A ground-state mean from energy bounds: an Ising model with transverse fields on some sites on a trigonal bipyramid

Each site has a spin ½ with Pauli matrices X, Y, Z, and a string is a product of these. Enclose ⟨O⟩ in any ground state, for
  (a) H = −Z₁Z₂ − Z₁Z₃ − Z₁Z₄ − Z₁Z₅ − Z₂Z₃ − Z₂Z₄ − Z₂Z₅ − Z₃Z₄ − Z₃Z₅ − X₁ − 4X₅
    O = Z₁Z₂ + Z₁Z₃ + Z₁Z₄ + Z₁Z₅ + Z₂Z₃ + Z₂Z₄ + Z₂Z₅ + Z₃Z₄ + Z₃Z₅
  (b) H = −Z₁Z₂ − Z₁Z₃ − 2Z₁Z₄ − 2Z₁Z₅ − Z₂Z₃ − 2Z₂Z₄ − 2Z₂Z₅ − 2Z₃Z₄ − 2Z₃Z₅ − 3X₂ − X₃
    O = X₂ + X₃

Bounds are rounded outwards (lower ones down, upper ones up). Percentages come from the rounded numbers as printed.

(a) For an upper bound, take these blocks side by side (unnormalized, with Z = 1 on ↑):
  7|↑↑↑⟩ + |↓↑↑⟩ on sites 1, 3 and 4, with ⟨X₁⟩ = 7/25, ⟨Z₁⟩ = ⟨Z₁Z₃⟩ = ⟨Z₁Z₄⟩ = 24/25, ⟨Z₃⟩ = ⟨Z₄⟩ = ⟨Z₃Z₄⟩ = 1
  2|↑↑⟩ + |↑↓⟩ on sites 2 and 5, with ⟨Z₂⟩ = 1, ⟨X₅⟩ = 4/5, ⟨Z₅⟩ = ⟨Z₂Z₅⟩ = 3/5
A term's mean is the product of its parts' means in the blocks. This gives ⟨H⟩ = −24/25 − 24/25 − 24/25 − (24/25)·(3/5) − 1 − 1 − 3/5 − 1 − 3/5 − 7/25 − 4·(4/5) = −11.136.

If K = H + λO has ⟨K⟩ ≥ L in every state, then in a ground state λ⟨O⟩ is at least L minus the trial energy.

For λ = 1/2, K = −(1/2)Z₁Z₂ − (1/2)Z₁Z₃ − (1/2)Z₁Z₄ − (1/2)Z₁Z₅ − (1/2)Z₂Z₃ − (1/2)Z₂Z₄ − (1/2)Z₂Z₅ − (1/2)Z₃Z₄ − (1/2)Z₃Z₅ − X₁ − 4X₅. On any set of mutually anticommuting strings P, Σ⟨P⟩² ≤ 1, because the operator Σ⟨P⟩P has the mean Σ⟨P⟩² and squares to that same number. These inequalities can be added with weights. The weighted sets
  2 × {Z₁Z₂, X₁}
  2 × {Z₁Z₃, X₁}
  2 × {Z₂Z₃}
  2 × {Z₁Z₄, X₁}
  2 × {Z₂Z₄}
  2 × {Z₃Z₄}
  5 × {Z₁Z₅, X₅}
  5 × {Z₂Z₅, X₅}
  5 × {Z₃Z₅, X₅}
add up to 2⟨Z₁Z₂⟩² + 2⟨Z₁Z₃⟩² + 2⟨Z₁Z₄⟩² + 5⟨Z₁Z₅⟩² + 2⟨Z₂Z₃⟩² + 2⟨Z₂Z₄⟩² + 5⟨Z₂Z₅⟩² + 2⟨Z₃Z₄⟩² + 5⟨Z₃Z₅⟩² + 6⟨X₁⟩² + 15⟨X₅⟩² ≤ 27. By Cauchy–Schwarz, with each squared coupling divided by its coefficient in that sum,
  ⟨K⟩² ≤ 27·((1/4)/2 + (1/4)/2 + (1/4)/2 + (1/4)/5 + (1/4)/2 + (1/4)/2 + (1/4)/5 + (1/4)/2 + (1/4)/5 + 1/6 + 16/15) = 288/5,
so ⟨O⟩ ≥ (−√(288/5) + 11.136)/(1/2) ≥ 7.093.

For λ = −1/2, K = −(3/2)Z₁Z₂ − (3/2)Z₁Z₃ − (3/2)Z₁Z₄ − (3/2)Z₁Z₅ − (3/2)Z₂Z₃ − (3/2)Z₂Z₄ − (3/2)Z₂Z₅ − (3/2)Z₃Z₄ − (3/2)Z₃Z₅ − X₁ − 4X₅. The weighted sets
  3 × {Z₁Z₂, X₁}
  3 × {Z₁Z₃, X₁}
  3 × {Z₂Z₃}
  3 × {Z₁Z₄, X₁}
  3 × {Z₂Z₄}
  3 × {Z₃Z₄}
  4 × {Z₁Z₅, X₅}
  4 × {Z₂Z₅, X₅}
  4 × {Z₃Z₅, X₅}
add up to 3⟨Z₁Z₂⟩² + 3⟨Z₁Z₃⟩² + 3⟨Z₁Z₄⟩² + 4⟨Z₁Z₅⟩² + 3⟨Z₂Z₃⟩² + 3⟨Z₂Z₄⟩² + 4⟨Z₂Z₅⟩² + 3⟨Z₃Z₄⟩² + 4⟨Z₃Z₅⟩² + 9⟨X₁⟩² + 12⟨X₅⟩² ≤ 30. By Cauchy–Schwarz,
  ⟨K⟩² ≤ 30·((9/4)/3 + (9/4)/3 + (9/4)/3 + (9/4)/4 + (9/4)/3 + (9/4)/3 + (9/4)/4 + (9/4)/3 + (9/4)/4 + 1/9 + 16/12) = 5495/24,
so ⟨O⟩ ≤ (√(5495/24) − 11.136)/(1/2) ≤ 7.991.

Hence 7.093 ≤ ⟨O⟩ ≤ 7.991, which is 5.0% of [−9, 9]. Numerically (uncertified) ⟨O⟩ ≈ 7.650.

(b) For an upper bound, take these blocks side by side:
  |↓↑↓⟩ + 4|↓↓↓⟩ on sites 1, 2 and 4, with ⟨Z₁⟩ = ⟨Z₄⟩ = −1, ⟨X₂⟩ = 8/17, ⟨Z₂⟩ = −15/17, ⟨Z₁Z₂⟩ = ⟨Z₂Z₄⟩ = 15/17, ⟨Z₁Z₄⟩ = 1
  |↓↓⟩ on sites 3 and 5, with ⟨X₃⟩ = 0, ⟨Z₃⟩ = ⟨Z₅⟩ = −1, ⟨Z₃Z₅⟩ = 1
This gives ⟨H⟩ = −15/17 − (−1)·(−1) − 2 − 2·(−1)·(−1) − (−15/17)·(−1) − 2·(15/17) − 2·(−15/17)·(−1) − 2·(−1)·(−1) − 2 − 3·(8/17) = −267/17 ≤ −15.7058.

For λ = 1, K = −Z₁Z₂ − Z₁Z₃ − 2Z₁Z₄ − 2Z₁Z₅ − Z₂Z₃ − 2Z₂Z₄ − 2Z₂Z₅ − 2Z₃Z₄ − 2Z₃Z₅ − 2X₂. The weighted sets
  1 × {Z₁Z₂, X₂}
  1 × {Z₁Z₃}
  1 × {Z₂Z₃, X₂}
  2 × {Z₁Z₄}
  2 × {Z₂Z₄, X₂}
  2 × {Z₃Z₄}
  2 × {Z₁Z₅}
  2 × {Z₂Z₅, X₂}
  2 × {Z₃Z₅}
add up to ⟨Z₁Z₂⟩² + ⟨Z₁Z₃⟩² + 2⟨Z₁Z₄⟩² + 2⟨Z₁Z₅⟩² + ⟨Z₂Z₃⟩² + 2⟨Z₂Z₄⟩² + 2⟨Z₂Z₅⟩² + 2⟨Z₃Z₄⟩² + 2⟨Z₃Z₅⟩² + 6⟨X₂⟩² ≤ 15. By Cauchy–Schwarz,
  ⟨K⟩² ≤ 15·(1 + 1 + 4/2 + 4/2 + 1 + 4/2 + 4/2 + 4/2 + 4/2 + 4/6) = 235,
so ⟨O⟩ ≥ (−√235 + 15.7058) ≥ 0.376.

For λ = −1, K = −Z₁Z₂ − Z₁Z₃ − 2Z₁Z₄ − 2Z₁Z₅ − Z₂Z₃ − 2Z₂Z₄ − 2Z₂Z₅ − 2Z₃Z₄ − 2Z₃Z₅ − 4X₂ − 2X₃. The weighted sets
  1 × {Z₁Z₂, X₂}
  1 × {Z₁Z₃, X₃}
  1 × {Z₂Z₃, X₂}
  2 × {Z₁Z₄}
  2 × {Z₂Z₄, X₂}
  2 × {Z₃Z₄, X₃}
  2 × {Z₁Z₅}
  2 × {Z₂Z₅, X₂}
  2 × {Z₃Z₅, X₃}
add up to ⟨Z₁Z₂⟩² + ⟨Z₁Z₃⟩² + 2⟨Z₁Z₄⟩² + 2⟨Z₁Z₅⟩² + ⟨Z₂Z₃⟩² + 2⟨Z₂Z₄⟩² + 2⟨Z₂Z₅⟩² + 2⟨Z₃Z₄⟩² + 2⟨Z₃Z₅⟩² + 6⟨X₂⟩² + 5⟨X₃⟩² ≤ 15. By Cauchy–Schwarz,
  ⟨K⟩² ≤ 15·(1 + 1 + 4/2 + 4/2 + 1 + 4/2 + 4/2 + 4/2 + 4/2 + 16/6 + 4/5) = 277,
so ⟨O⟩ ≤ (√277 − 15.7058) ≤ 0.938.

Hence 0.376 ≤ ⟨O⟩ ≤ 0.938, which is 14% of [−2, 2]. Numerically ⟨O⟩ ≈ 0.616.